Three-index conditions on a few orbitals: singlet NiSi, (14e, 10o)

The bond length is set to 2.02 Å. H is the Coulomb Hamiltonian of 14 electrons in the 10 natural orbitals of a ¹A₁ CASSCF/cc-pVDZ solution, with 14 inner orbitals (8 a₁, 3 b₁, 3 b₂) kept full. This finite model is defined by its integrals in double precision, and its lower bounds say nothing about the continuum.

Orbitals (C2v labels; main atomic weights):
1 (a₁): σ on Si; Si 3s 63%, Si 3p 27%
2 (a₁), 3 (a₂): Ni 3dδ
4 (a₁): σ; Si 3s 33%, Si 3p 32%, Ni 4s 32%
5 (a₁): Ni 3dσ
6 (b₁), 7 (b₂): π; Ni 3d 76%, Si 3p 22%
8 (b₁), 9 (b₂): π*; Si 3p 65%, Ni 3d 23%, non-valence 12%
10 (a₁): σ*; Ni 4s 50%, Si 3p 23%, non-valence 19%

The determinant Φ with occupations |2222222000⟩ lies at −1795.5111 hartree. E is H's lowest singlet eigenvalue, in millihartree (mEh) from there, and −E will be called the correlation energy. On which orbitals must T1 and T2′ be imposed to mend the DQG lower bound?

Energy bounds are rounded outwards (lower ones down, upper ones up). The gaps and percentages that follow come from the printed numbers.

⟨H⟩ is linear in the one- and two-electron density matrices (the moments), so its minimum under conditions that every state obeys is a lower bound, here certified in interval arithmetic. The minimizing moments are called the optimum. With annihilators a, occupations n = a†a and their total N, ⟨B†B⟩ ≥ 0 for any linear combination B of monomials aa (D), a†a† (Q) or a†a (G). For aaa (T1) or a†aa (T2), the three-electron terms cancel in ⟨B†B + BB†⟩ ≥ 0. T2′ is ⟨B†B + CC†⟩ ≥ 0, where C is of type a†aa and B adds single annihilators to it. The moments are spin-invariant, and obey the sum rules ⟨X(N − 14)⟩ = ⟨XS_z⟩ = 0 for X = 1 or a†a.

Full CI (1,308 ¹A₁ functions) gives a state Ψ with the leading weights |2222222000⟩ 0.798, |2222211110⟩ 0.042, |2222220020⟩ 0.038, |2222202200⟩ 0.038, |2222112101⟩ 0.016, |2222121011⟩ 0.016 and occupations 1.995, 1.991, 1.991, 1.983, 1.939, 1.824, 1.824, 0.189, 0.189, 0.076. Ψ proves E ≤ −256.75 and is numerically exact, so a lower bound's gap to that is its own slack. DQG gives E ≥ −280.8 in 0.7 s, a gap of 24.05 mEh, or 9.4% of the correlation energy.

Restricted to k orbitals, T1 and T2′ are matrices with one row for each operator, or k(2k² − k + 1) spin-adapted rows. The DQG optimum, with (uncertified) occupations 1.983, 1.986, 1.986, 1.967, 1.928, 1.798, 1.798, 0.234, 0.234, 0.086, violates them by over 10⁻⁵ on 7 of the 45 pairs, 49 of the 120 triples and 148 of the 210 quadruples of orbitals. An eigenvalue is the least value of a condition's mean square over B with coefficients of norm 1. Each line below adds the conditions on one of the most violated sets to DQG, or on all sets of a size at once, as separate matrices.
orbitals | rows | lowest eigenvalue | E ≥ | DQG gap closed
{5,10} | 14 | −0.0026 | −280.7 | 0.4%
{4,10} | 14 | −0.00087 | −280.8 | 0%
{6,7,9} | 48 | −0.0047 | −280.7 | 0.4%
{6,7,8} | 48 | −0.0047 | −280.7 | 0.4%
{1,4,5} | 48 | −0.0047 | −280.5 | 1.2%
{1,4,5,10} | 116 | −0.011 | −279.4 | 5.8%
{4,5,6,9} | 116 | −0.0070 | −280.7 | 0.4%
{4,5,7,8} | 116 | −0.0070 | −280.7 | 0.4%
{5,7,9,10} | 116 | −0.0065 | −280.3 | 2.1%
all pairs | 630 | – | −280.6 | 0.8%
all triples | 5760 | – | −279.7 | 4.6%

Now grow the best of those quadruples, 1 [σ on Si], 4 [σ], 5 [Ni 3dσ] and 10 [σ*], by adding each time the orbital that exposes the lowest eigenvalue. The DQG optimum violates T1 on the set. For B = a₁₀↑a₅↑a₄↓ (braces are anticommutators), {B†, B} = n₄↓n₅↑n₁₀↑ + (1−n₄↓)(1−n₅↑)(1−n₁₀↑) = 1 − n₄↓ − n₅↑ − n₁₀↑ + n₄↓n₅↑ + n₄↓n₁₀↑ + n₅↑n₁₀↑ has the mean 0.004 in Ψ, but −0.002 in that optimum.
The DQG optimum violates T2′ on the set. For B = a†₁₀↓a₁₀↑a₅↑, {B†, B} = n₅↑n₁₀↑(1−n₁₀↓) + (1−n₅↑)(1−n₁₀↑)n₁₀↓ = n₁₀↓ + n₅↑n₁₀↑ − n₅↑n₁₀↓ − n₁₀↑n₁₀↓ has the mean 0.003 in Ψ, but −0.003 in that optimum. With 116 rows on {1,4,5,10} (1.1 s), E ≥ −279.4: 5.8% of the DQG gap is closed.

Adding orbital 2, 3, 6, 7, 8 or 9 would expose an eigenvalue of −0.0014, −0.0014, −0.0012, −0.0012, −0.0033 or −0.0033, so 9 [π*] is next. The previous optimum violates T2′ on the enlarged set. Take B₁ = n₄↑a₉↑, B₂ = n₄↓a₉↑ and B₃ = a†₄↓a₉↓a₄↑.
rounded mean of | Ψ | optimum
{B₁†, B₁} = n₄↑n₉↑ + n₄↑(1−n₉↑) = n₄↑ | 0.9913 | 0.9850
{B₂†, B₂} = n₄↓n₉↑ + n₄↓(1−n₉↑) | 0.9913 | 0.9850
{B₃†, B₃} = n₄↑(1−n₄↓)n₉↓ + (1−n₄↑)n₄↓(1−n₉↓) | 0.0015 | 0.0004
{B₁†, B₂} = n₄↑n₄↓n₉↑ + n₄↑n₄↓(1−n₉↑) = n₄↑n₄↓ | 0.9900 | 0.9834
{B₁†, B₃} = −a†₄↓a₉↓a₄↑a†₄↑a†₉↑a₄↑ = a†₄↓a†₉↑a₉↓a₄↑ | −0.0001 | 0.0012
{B₂†, B₃} = −a†₄↓a†₉↑a₄↓a†₄↓a₉↓a₄↑ = −a†₄↓a†₉↑a₉↓a₄↑ | 0.0001 | −0.0012
For B = B₁ − B₂ − 2B₃, the last column gives ⟨B†B + BB†⟩ = 0.9850 + 0.9850 + 4×0.0004 − 2×0.9834 − 4×0.0012 − 4×0.0012 = −0.0048, against 0.0094 in Ψ. With 230 rows on {1,4,5,9,10} (1.2 s), E ≥ −279.3: 6.2% of the DQG gap is closed.

Adding orbital 2, 3, 6, 7 or 8 would expose an eigenvalue of −0.0017, −0.0015, −0.0035, −0.0077 or −0.0064, so 7 [π] is next. The previous optimum violates T1 on the enlarged set. Take B₁ = a₇↑a₁↓a₁↑, B₂ = a₇↑a₄↓a₄↑ and B₃ = a₉↓a₉↑a₇↑.
rounded mean of | Ψ | optimum
{B₁†, B₁} = n₁↑n₁↓n₇↑ + (1−n₁↑)(1−n₁↓)(1−n₇↑) = 1 − n₁↑ − n₁↓ − n₇↑ + n₁↑n₁↓ + n₁↑n₇↑ + n₁↓n₇↑ | 0.90875 | 0.89628
{B₂†, B₂} = n₄↑n₄↓n₇↑ + (1−n₄↑)(1−n₄↓)(1−n₇↑) | 0.90351 | 0.88657
{B₃†, B₃} = n₇↑n₉↑n₉↓ + (1−n₇↑)(1−n₉↑)(1−n₉↓) | 0.00501 | 0.00284
{B₁†, B₂} = [n₇↑ + (1−n₇↑)]a†₁↑a†₁↓a₄↓a₄↑ = a†₁↑a†₁↓a₄↓a₄↑ | 0.00331 | 0.00760
{B₁†, B₃} = [n₇↑ + (1−n₇↑)]a†₁↑a†₁↓a₉↓a₉↑ = a†₁↑a†₁↓a₉↓a₉↑ | −0.01921 | −0.03184
{B₂†, B₃} = [n₇↑ + (1−n₇↑)]a†₄↑a†₄↓a₉↓a₉↑ = a†₄↑a†₄↓a₉↓a₉↑ | −0.03557 | −0.04228
For B = B₁ + B₂ + 22B₃, the last column gives ⟨B†B + BB†⟩ = 0.89628 + 0.88657 + 484×0.00284 + 2×0.00760 − 44×0.03184 − 44×0.04228 = −0.08867, against 1.83340 in Ψ.
The previous optimum violates T2′ on the enlarged set. Take B₁ = a†₇↓a₅↓a₄↑, B₂ = a†₇↑a₅↑a₄↑, B₃ = a†₉↑a₁₀↑a₄↑ and B₄ = a†₉↓a₁₀↓a₄↑.
rounded mean of | Ψ | optimum
{B₁†, B₁} = n₄↑n₅↓(1−n₇↓) + (1−n₄↑)(1−n₅↓)n₇↓ = n₇↓ + n₄↑n₅↓ − n₄↑n₇↓ − n₅↓n₇↓ | 0.0778 | 0.0948
{B₂†, B₂} = n₄↑n₅↑(1−n₇↑) + (1−n₄↑)(1−n₅↑)n₇↑ | 0.0777 | 0.0947
{B₃†, B₃} = n₄↑(1−n₉↑)n₁₀↑ + (1−n₄↑)n₉↑(1−n₁₀↑) | 0.0247 | 0.0232
{B₄†, B₄} = n₄↑(1−n₉↓)n₁₀↓ + (1−n₄↑)n₉↓(1−n₁₀↓) | 0.0245 | 0.0231
{B₁†, B₂} = −[n₄↑ + (1−n₄↑)]a†₅↓a†₇↑a₇↓a₅↑ = −a†₅↓a†₇↑a₇↓a₅↑ | 0.0024 | 0.0047
{B₁†, B₃} = [n₄↑ + (1−n₄↑)]a†₅↓a†₉↑a₁₀↑a₇↓ = a†₅↓a†₉↑a₁₀↑a₇↓ | −0.0057 | −0.0086
{B₁†, B₄} = [n₄↑ + (1−n₄↑)]a†₅↓a†₉↓a₁₀↓a₇↓ = a†₅↓a†₉↓a₁₀↓a₇↓ | −0.0354 | −0.0451
{B₂†, B₃} = [n₄↑ + (1−n₄↑)]a†₅↑a†₉↑a₁₀↑a₇↑ = a†₅↑a†₉↑a₁₀↑a₇↑ | −0.0354 | −0.0451
{B₂†, B₄} = [n₄↑ + (1−n₄↑)]a†₅↑a†₉↓a₁₀↓a₇↑ = a†₅↑a†₉↓a₁₀↓a₇↑ | −0.0057 | −0.0086
{B₃†, B₄} = −[n₄↑ + (1−n₄↑)]a†₉↓a†₁₀↑a₁₀↓a₉↑ = −a†₉↓a†₁₀↑a₁₀↓a₉↑ | 0.0024 | 0.0022
For B = B₁ + B₂ + 2B₃ + 2B₄, the last column gives ⟨B†B + BB†⟩ = 0.0948 + 0.0947 + 4×0.0232 + 4×0.0231 + 2×0.0047 − 4×0.0086 − 4×0.0451 − 4×0.0451 − 4×0.0086 + 8×0.0022 = −0.0279, against 0.0475 in Ψ. With 402 rows on {1,4,5,7,9,10} (1.6 s), E ≥ −277.6: 13% of the DQG gap is closed.

Adding orbital 2, 3, 6 or 8 would expose an eigenvalue of −0.0043, −0.0022, −0.011 or −0.010, so 6 [π] is next. The previous optimum violates T2′ on the enlarged set. For B = a†₆↓a₉↑a₇↑, {B†, B} = (1−n₆↓)n₇↑n₉↑ + n₆↓(1−n₇↑)(1−n₉↑) = n₆↓ − n₆↓n₇↑ − n₆↓n₉↑ + n₇↑n₉↑ has the mean 0.0023 in Ψ, but −0.0008 in that optimum. With 644 rows on {1,4,5,6,7,9,10} (2.2 s), E ≥ −276.9: 16% of the DQG gap is closed.

Adding orbital 2, 3 or 8 would expose an eigenvalue of −0.0046, −0.0030 or −0.022, so 8 [π*] is next. With 968 rows on {1,4,5,6,7,8,9,10} (5.7 s), E ≥ −268.97: 49% of the DQG gap is closed.

Adding orbital 2 or 3 would expose an eigenvalue of −0.0069 or −0.0069, so 2 [Ni 3dδ] is next. With 1,386 rows on {1,2,4,5,6,7,8,9,10} (10 s), E ≥ −265.79: 62% of the DQG gap is closed.

Orbital 3 [Ni 3dδ] comes last. With 1,910 rows on {1,2,3,4,5,6,7,8,9,10} (15 s), E ≥ −261.31: 81% of the DQG gap is closed, and 4.56 mEh (1.8% of the correlation energy) is left.

Leaving one orbital out loses part of the full gain, from DQG to T1 and T2′ on all orbitals:
orbital | occupation in Ψ | E ≥ | share of the full gain lost
1 [σ on Si] | 1.995 | −270.80 | 49%
2 [Ni 3dδ] | 1.991 | −265.79 | 23%
3 [Ni 3dδ] | 1.991 | −265.79 | 23%
4 [σ] | 1.983 | −271.67 | 53%
5 [Ni 3dσ] | 1.939 | −275.51 | 73%
6 [π] | 1.824 | −274.66 | 68%
7 [π] | 1.824 | −274.66 | 68%
8 [π*] | 0.189 | −274.82 | 69%
9 [π*] | 0.189 | −274.82 | 69%
10 [σ*] | 0.076 | −276.05 | 76%

So 8 of the 10 orbitals, with 51% of the rows, bring 61% of what all 10 gain.